Casimir inequalities for the spin-(3/2, ½, 3/2) Heisenberg three-leg triangular strip

Each cell n ∈ ℤ has spins aₙ, bₙ and cₙ of lengths 3/2, ½ and 3/2 (ħ = 1), and

H = Σₙ [aₙ·aₙ₊₁ + bₙ·bₙ₊₁ + cₙ·cₙ₊₁ + aₙ·bₙ + bₙ·cₙ + bₙ·aₙ₊₁ + cₙ·bₙ₊₁].

Bound the ground-state energy per cell, e, in exact rationals by adding angular momenta.

Bounds are rounded outwards (lower ones down, upper ones up), but a fraction's decimal after ≈ is rounded to the nearest. The gap and percentages come from the printed bounds.

Averaged over n, let x = ⟨aₙ·aₙ₊₁ + cₙ·cₙ₊₁⟩/2, y = ⟨bₙ·bₙ₊₁⟩ and z = ⟨aₙ·bₙ + bₙ·cₙ + bₙ·aₙ₊₁ + cₙ·bₙ₊₁⟩/4, so that e = 2x + y + 4z. A block here is two groups of spins, with one coupling inside each and one between them. The pairs in a group of total length A add up to [A(A + 1) − Σs(s + 1)]/2, and groups of lengths A ≥ B have a scalar product in [−B(A + 1), AB]. A block's lowest level, averaged over its images under the lattice's symmetries, is a linear inequality on the means, and a linear program combines these.

Single bonds give x ≥ −15/4, y ≥ −3/4 and z ≥ −5/4, so e ≥ −15/2 − 3/4 − 5 = −53/4 = −13.25.

Blocks of three spins:
- a₂·(a₁ + a₃) ≥ −3/2×(3 + 1), so x ≥ −3 (the last optimum had −15/4).
- (a₁ + b₁ + a₂)² ≥ 3/4 (spin ½ or more) puts its three pairs' sum at or above (3/4 − 2×15/4 − 3/4)/2, so x + 2z ≥ −15/4 (was −25/4).
- With b₁ + b₂ of length 0 or 1, 2 c₁·(b₁ + b₂) + 5 b₁·b₂ is at least 0 − 15/4 = −15/4 or −5 + 5/4 = −15/4, so 5y + 4z ≥ −15/4 (was −35/4).
Then e = (2/5)x + (8/5)(x + 2z) + (1/5)(5y + 4z) ≥ −6/5 − 6 − 3/4 = −159/20 = −7.95. An optimal point is x = −3, y = −9/20, z = −3/8.

Blocks of four spins:
- With b₁ + b₂ of length 0 or 1, (b₁ + b₂)·(c₁ + a₂) + 4 b₁·b₂ is at least 0 − 3 = −3 or −4 + 1 = −3, so y + z ≥ −3/4 (was −33/40).
Then e = (1/2)x + (3/2)(x + 2z) + (y + z) ≥ −3/2 − 45/8 − 3/4 = −63/8 = −7.875. An optimal point is x = −3, y = −3/8, z = −3/8. Such blocks of five or six gain nothing in x, y and z alone.

Bring in the uncoupled p = ⟨aₙ·bₙ₊₁ + bₙ·cₙ₊₁ + bₙ·aₙ₊₂ + cₙ·bₙ₊₂⟩/4 and q = ⟨aₙ·aₙ₊₂ + cₙ·cₙ₊₂⟩/2, which must cancel in the end:
- With a₁ + b₁ + b₂ + a₃ of length 0, 1, 2, 3 or 4, 8 a₂·(a₁ + b₁ + b₂ + a₃) + 3 (a₁·b₁ + a₁·b₂ + a₁·a₃ + b₁·b₂ + b₁·a₃ + b₂·a₃) is at least −27/2, −61/2, −81/2, −87/2 or −87/2, so 16x + 3y + 22z + 6p + 3q ≥ −87/2.
- With b₁ + b₂ of length 0 or 1, −2 a₁·(b₁ + b₂) + 3 b₁·b₂ is at least 0 − 9/4 = −9/4 or −3 + 3/4 = −9/4, so 3y − 2z − 2p ≥ −9/4.
- With a₁ + b₁ and b₂ + a₃ of lengths (1, 1), (1, 2), (2, 1) or (2, 2), −2 (a₁ + b₁)·(b₂ + a₃) + a₁·b₁ + 2 b₂·a₃ is at least −2 − 5/4 − 5/2 = −23/4, −4 − 5/4 + 3/2 = −15/4, −4 + 3/4 − 5/2 = −23/4 or −8 + 3/4 + 3/2 = −23/4, so −2y + 3z − 4p − 2q ≥ −23/4.
- With a₁ + b₁ of length 1 or 2, −4 a₃·(a₁ + b₁) + 3 a₁·b₁ is at least −6 − 15/4 = −39/4 or −12 + 9/4 = −39/4, so 3z − 4p − 4q ≥ −39/4.
Then e = (1/8)(16x + 3y + 22z + 6p + 3q) + (111/136)(y + z) + (5/136)(3y − 2z − 2p) + (41/272)(−2y + 3z − 4p − 2q) + (5/272)(3z − 4p − 4q) ≥ −87/16 − 333/544 − 45/544 − 943/1088 − 195/1088 = −3905/544 ≈ −7.1783. An optimal point is x = −3041/1088, y = −8/17, z = −19/68, p = 95/136, q = 26/17.

All two-group blocks of up to six among seven consecutive spins (ordered a₁, b₁, c₁, a₂, …), with 9 unknowns, give e ≥ −7.1237 from 6 inequalities, a separate certificate that is not printed. The uncoupled p and q were picked with hindsight, by trying subsets of the means in this program's certificate.

From above, take products of blocks in which two groups at full length are coupled to their least total spin. The projection theorem gives the moments, and a bond between blocks has their product. Periods of 1, 2 and 3 cells were searched.
- Single spins, repeated every two cells: point a₁, b₂, c₂ up and b₁, c₁, a₂ down. Then x = −9/4, y = −1/4 and z = (−4×3/4 + 4×3/4)/8 = 0, so e ≤ −19/4 = −4.75.
- Pairs, repeated every two cells: couple c₁ with b₁ to total spin 1, pointing up, so that ⟨b₁·c₁⟩ = −5/4, ⟨cᶻ₁⟩ = 5/4 and ⟨bᶻ₁⟩ = −1/4; likewise c₂ with b₂, pointing down; point a₁ up and a₂ down. Then x = (−2×9/4 − 2×25/16)/4 = −61/32, y = −1/16 and z = (−2×3/8 − 2×5/4 + 2×3/8 + 2×5/16)/8 = −15/64, so e ≤ −77/16 = −4.8125.
- Up to four spins, repeated every two cells: couple a₁ + c₁ (spin 3) with b₁ to total spin 5/2, pointing up, so that, for example, ⟨a₁·b₁⟩ = −1, ⟨aᶻ₁⟩ = 10/7 and ⟨bᶻ₁⟩ = −5/14; likewise a₂ + c₂ with b₂, pointing down. Then x = −100/49, y = −25/196 and z = (−4×1 + 4×25/49)/8 = −12/49, so e ≤ −1017/196 ≈ −5.1888.

Numerically, weighted clusters of 8 spins certify e ≥ −7.400 (0.3 s for the best cluster tried), and a matrix-product state of bond dimension 32 certifies e ≤ −6.311 (3 s). The gap between the rational bounds −7.1237 (from all two-group blocks) and −1017/196 is 1.93, about 31% of |e| ≈ 6.311.

The matrix-product state has x = −2.680, y = −0.319, z = −0.158, p = 0.198 and q = 1.633 (uncertified). Its excess over −3905/544, which includes its own error, is the sum of each inequality's slack times its multiplier:

inequality | slack | multiplier | product
16x + 3y + 22z + 6p + 3q ≥ −87/2 | 2.274 | 1/8 | 0.284
y + z ≥ −3/4 | 0.273 | 111/136 | 0.223
3y − 2z − 2p ≥ −9/4 | 1.213 | 5/136 | 0.045
−2y + 3z − 4p − 2q ≥ −23/4 | 1.856 | 41/272 | 0.280
3z − 4p − 4q ≥ −39/4 | 1.952 | 5/272 | 0.036

These products, from the rounded means, add up to 0.868.

With coupling J on the z bonds, e = 2x + y + 4Jz. Keep to coupled pairs. Other blocks then matter too:
- b₂·(b₁ + b₃) ≥ −½×(1 + 1), so y ≥ −1/2.
- With a₁ + a₂ of length 0, 1, 2 or 3, 4 b₁·(a₁ + a₂) + a₁·a₂ is at least 0 − 15/4 = −15/4, −4 − 11/4 = −27/4, −6 − 3/4 = −27/4 or −8 + 9/4 = −23/4, so x + 8z ≥ −27/4.

J | optimal x, y, z | e ≥
0 to 1/4 | −3, −1/2, −1/4 | −13/2 − J
1/4 to 5/4 | −3, −3/8, −3/8 | −51/8 − (3/2)J
5/4 to 4 | −11/4, −1/4, −1/2 | −23/4 − 2J